The saturation field of a spin-½ Heisenberg strip with one site, one triangle and five squares per cell

Each site n ∈ ℤ has a spin Sₙ of length ½ (ħ = 1), and

H = H₀ − h Sᶻ_total, with H₀ = Σₙ [Sₙ·Sₙ₊₂ − 2 Sₙ·Sₙ₊₃ + Sₙ·Sₙ₊₄].

Bracket h_sat, the least h at which the polarized state is a ground state.

Bounds are rounded outwards (lower ones down, upper ones up), but values after ≈ are rounded to the nearest.

The polarized state has ⟨H₀⟩ = 2 × 1/4 − 2 × 1/4 = 0 per site. A magnon (one spin lowered by a step) of momentum k costs h + T(k), with T(k) = cos 2k − 2 cos 3k + cos 4k.

With u = cos k, h + T = h + 8u⁴ − 8u³ − 6u² + 6u. This is h at k = 0 and h + 4 at k = π. Over all k, the largest root in h occurs at k ≈ 0.686π. Below it a magnon lowers the energy, so h_sat ≥ h₁ ≈ 3.05195.

For each spin let ν = ½ − Sᶻ and β = S⁺. Then, summing the quadratic form over sites, H = const + β†(h + T)β + V, with

V = Σₙ [νₙνₙ₊₂ − 2 νₙνₙ₊₃ + νₙνₙ₊₄].

Magnons attract through νₙνₙ₊₃, so h₁ might not suffice.

From above, H is the sum of the translates of

K = (1/3) (S₁·S₃ + S₂·S₄ + S₃·S₅) − S₁·S₄ − S₂·S₅ + S₁·S₅ − h[(1/5) (Sᶻ₁ + Sᶻ₂ + Sᶻ₃ + Sᶻ₄ + Sᶻ₅)],

whose polarized state lies below all its states with 1, 2, 3 and 4 magnons beyond h ≈ 4.5043, 3.223, 2.149 and 1.126 respectively (no larger number needs more than the highest of these), so h_sat ≤ 4.505. Adding to K the best terms that cancel between translates gives 3.05196.

So 3.05195 ≤ h_sat ≤ 3.05196, which is within 0.00001 of h₁. The upper bound comes from K with the best terms added, by a separate certificate that is not printed.

With coupling g on Sₙ·Sₙ₊₂ + Sₙ·Sₙ₊₄, the cluster S₁…S₇ confirms each h₁ as h_sat to 0.00001:

g | h₁ | reached at
0.25 | 0.7546 | k ≈ 0.673π
0.5 | 1.5161 | k ≈ 0.678π
1.5 | 4.5975 | k ≈ 0.690π
2 | 6.1483 | k ≈ 0.693π
3 | 9.2584 | k ≈ 0.697π